Closed-form bounds for a C₂₀H₁₄ hydrocarbon with four hexagons in the Hubbard model

The molecule is C₂₀H₁₄, with the SMILES C=Cc1cc2ccccc2c2c1ccc1ccccc12. Its 20 carbons, numbered in that order, have one π orbital each, and the 23 bonds are 1–2–…–20, 3–12, 5–10, 11–20 and 15–20. The Hamiltonian is H = −t Σ hᵢⱼ + U Σ nᵢ↑nᵢ↓, where hᵢⱼ = Σσ (c†ᵢσ cⱼσ + h.c.) hops along a bond. Here t = 1 and U = 8, so energies are in units of t.

We bracket E₀, the lowest energy of this finite lattice model with 20 π electrons, from the bond graph and its spectrum. Working figures are rounded, while bounds come from interval arithmetic.

Bounds are rounded outwards (lower ones down, upper ones up), and working figures to the nearest. Gaps and percentages come from the printed bounds, and a percentage after “at least” is rounded down.

The graph is bipartite, with the 10 atoms 1, 3, 5, 7, 9, 11, 13, 15, 17 and 19 on one sublattice and 10 on the other, so by Lieb's theorem the ground state has spin 0. Its adjacency matrix A has no zero eigenvalues, and the eigenvalues are ±x, where y = x² solves y¹⁰ − 23y⁹ + 220y⁸ − … + 64 = 0. So x = 2.5340, 2.1456, 1.8899, 1.5329, 1.4142, 1.2054, 1 (twice), 0.5808 and 0.5130. Dropping the repulsion gives E₀ ≥ −2Σx ≥ −27.632.

At half filling the repulsion equals 4Σ(nᵢ − 1)². Give each atom all of its repulsion and half of each hop. Its d neighbours act as one orbital with hopping √d/2, so that star's lowest energy is 2 − √(4 + d). With one of degree 1, 12 of degree 2 and seven of degree 3, E₀ ≥ −0.2361 − 12×0.4495 − 7×0.6458 = −10.1507.

Langer and Mattis's bound splits H − 40 by spin, into two copies of Tσ + 2Σsᵢ(nᵢσ − ½), where Tσ is one spin's hopping and sᵢ = 2nᵢ,−σ − 1 = ±1 is conserved. With s the diagonal matrix of those signs, each is at least −½tr√(A² + 4 − 2(As + sA)). Changing sign on one sublattice reverses only the last term, so by concavity it can be dropped:
E₀ ≥ 40 − tr√(A² + 4) ≈ 40 − 2(3.2282 + 2.9332 + 2.7517 + 2.5199 + 2.4495 + 2.3352 + 2×2.2361 + 2.0826 + 2.0647) = −9.6744, and the certified bound is E₀ ≥ −9.675.

Counting closed walks avoids the eigenvalues. From tr A² = 46, Jensen's inequality gives E₀ ≥ 40 − 20√(23/10 + 4) ≥ −10.200. The graph has 23 bonds, 33 two-bond paths, 49 three-bond paths, seven three-armed stars and four 6-cycles, so tr A⁴ = 2×23 + 4×33 = 178 and tr A⁶ = 2×23 + 12×33 + 6×49 + 12×7 + 12×4 = 868. The Gauss rule with these moments of y = x² has nodes at the roots of 361y² − 2293y + 2061, 1.0837 and 5.2681, with weights 14.1866 and 5.8134. It can only overestimate √(y + 4), whose fourth derivative is negative, so E₀ ≥ −9.685, which recovers 98% of the 0.525 that Jensen lost.

For upper bounds, let the two spins fill the negative levels of −A with opposite staggered potentials ±Δ. At Δ = 3.7, with ω = √(x² + Δ²), each eigenvalue ±x contributes −x²/ω to the hopping energy and Δ/ω to the total staggered moment.

x | eigenvalues | ω | x²/ω | Δ/ω
2.5340 | 2 | 4.4845 | 1.4319 | 0.8251
2.1456 | 2 | 4.2771 | 1.0763 | 0.8651
1.8899 | 2 | 4.1547 | 0.8597 | 0.8906
1.5329 | 2 | 4.0050 | 0.5867 | 0.9238
1.4142 | 2 | 3.9611 | 0.5049 | 0.9341
1.2054 | 2 | 3.8914 | 0.3734 | 0.9508
1.0000 | 4 | 3.8328 | 0.2609 | 0.9654
0.5808 | 2 | 3.7453 | 0.0901 | 0.9879
0.5130 | 2 | 3.7354 | 0.0705 | 0.9905

The hopping energy is −11.0306, and the moment per atom is m = 0.92987. Each atom's double occupancy is (1 − mᵢ²)/4, and uneven moments only lower the total, so this spin-density wave's repulsion is at most 40(1 − m²) ≈ 5.4137, and E₀ ≤ −5.616. A self-consistent unrestricted determinant reaches −5.625, with |n↑ − n↓| = 0.97 (1), 0.94 (2, 4, 6, 7, 8, 9, 13, 14, 16, 17, 18, 19) and 0.91 (3, 5, 10, 11, 12, 15, 20) on the atoms in brackets.

A product of singlets puts the six-electron ground state on the hexagons {3, 4, 5, 10, 11, 12} and {15, 16, 17, 18, 19, 20} (at most −2.0481 each) and the two-electron one on 1–2, 6–7, 8–9 and 13–14 (4 − √20 = −0.4721 each). The other seven bonds average to zero, so E₀ ≤ −5.984.

With the product of singlets, −9.675 ≤ E₀ ≤ −5.984, a gap of 62% of that state's binding energy from separate atoms. A matrix-product state of bond dimension 200 reaches −7.300, so at least 35% of that gap is on the upper side. Redoing the closed-form constructions at other U, with Δ retuned (to 0, the free determinant, for U ≤ 2), gives:

U | E₀ ≥ | ≤ spin-density wave | ≤ product of singlets | gap to the best of these
0.5 | −25.276 | −25.131 | −21.612 | 0.58%
1 | −23.196 | −22.631 | −19.448 | 2.5%
2 | −19.755 | −17.631 | −15.763 | 12%
4 | −14.934 | −10.561 | −10.651 | 40%
16 | −5.447 | −2.857 | −3.105 | 75%